Stretching zero-point energy of FBaCl

Consider the 2 bonds of FBaCl, leaving out all other motion: 1 is Ba–F (2.199 Å, a = 1.32 Å⁻¹); 2 is Ba–Cl (2.772 Å, a = 1.16 Å⁻¹). With Δrᵢ a bond's extension and aᵢ its Morse parameter, let xᵢ = aᵢΔrᵢ ∈ ℝ, pᵢ = −i∂/∂xᵢ and yᵢ = 1 − exp(−xᵢ). Wilson's kinetic matrix and B3LYP/def2-TZVPP force constants, rounded and without couplings under 0.4%, give symmetric matrices g and f. In cm⁻¹, H = p·gp + y·fy, with

p·gp = 1.76p₁² + 0.813p₂² − 0.21p₁p₂,
y·fy = 28900y₁² + 20300y₂² + 4800y₁y₂.

Bound its lowest eigenvalue E. All claims are about this model, not about experiment.

Bounds, including any figure marked "at least" or "at most", are rounded outwards (lower ones down, upper ones up); within lower bounds, ε and d·η/2 are rounded up, and the bonds' energies down. The percentages below come from the printed numbers.

Uncoupled, each bond would be a Morse oscillator with energy √(gᵢᵢfᵢᵢ) − gᵢᵢ/4, in all 225.090 + 128.264 = 353.354. Since |2gᵢⱼpᵢpⱼ| ≤ ε(gᵢᵢpᵢ² + gⱼⱼpⱼ²) for ε = |gᵢⱼ|/√(gᵢᵢgⱼⱼ), and likewise for f, paying for the cross terms leaves the shares (0.912, 0.912) of the gᵢᵢ and (0.9, 0.9) of the fᵢᵢ. So E ≥ 203.92 + 116.2 = 320.12, and with one quantum in bond 2 the next level is at least 551.41.

Completing a square with any vector field F(x) gives p·gp ≥ div F − F·g⁻¹F. Take F = N(y − η) for a matrix N with diagonal d, so that div F = Σdᵢ(1 − yᵢ), and put η = f⁻¹d/2. What remains is a quadratic form, and

E ≥ tr N − d·η/2 whenever f − Nᵀg⁻¹N ⪰ 0.

For N = diag(223.6, 126.9) that matrix has the pivots 272, 4.10, and E ≥ 350.5 − 0.58. The choice N = √(gf) makes the matrix vanish. Its trace is half the sum of the harmonic frequencies 255.5, 449.6, which before their rounding is at least 352.5660. It has d = (225.01, 127.55) and η = (0.00367, 0.00271), whose unrounded values give d·η/2 ≤ 0.5854. A rounded version that passes the test exactly is N = [225.01, 5.93; −3.07, 127.55], which gives 351.9746.

From above, take the product of exp(−bᵢ(1 − mᵢ)xᵢ + bᵢyᵢ), with b = (128.1, 158) and means ⟨y⟩ = m = (0.00368, 0.00273). Its energy is 176.36 (kinetic) + 176.45 (variances) + 0.59 (m·fm). Ritz's method multiplies it by polynomials in y. Each distance below is to the best opposite bound, 351.982393 or 351.982402, relative to the anharmonic correction 0.5854.

method | bound | distance | time
N diagonal | ≥ 349.92 | 352% | 50 ms
N full (4 entries) | ≥ 351.9806 | 0.31% | 1 ms
degree 0 (1 function) | ≤ 353.5 | 259% | 10 ms
degree 2 (6 functions) | ≤ 351.9921 | 1.7% | 10 ms
degree 4 (15 functions) | ≤ 351.982492 | 0.017% | 10 ms
degree 6 (28 functions) | ≤ 351.982402 | 0.0015% | 10 ms

Temple's inequality, with the variance 0.001493 at degree 6 and the next level's bound 551.41, gives E ≥ 351.982393. That beats the full N. So 351.982393 ≤ E ≤ 351.982402 for FBaCl, and the uncoupled value is too high by at least 1.3.

Relative to the diagonal, bonds 1 and 2 are coupled by −0.088 in g and 0.099 in f, and their y's have correlation −0.090 in the Ritz state. Ignoring it costs at most 2.1 from below (N diagonal) and at most 1.6 from above (a product).

Gaps and ratios use the printed bounds unless stated. Intermediate decimals and uncertified values are each rounded from full precision. The final lower bound is from Temple's inequality. The rounded N that is printed proves less.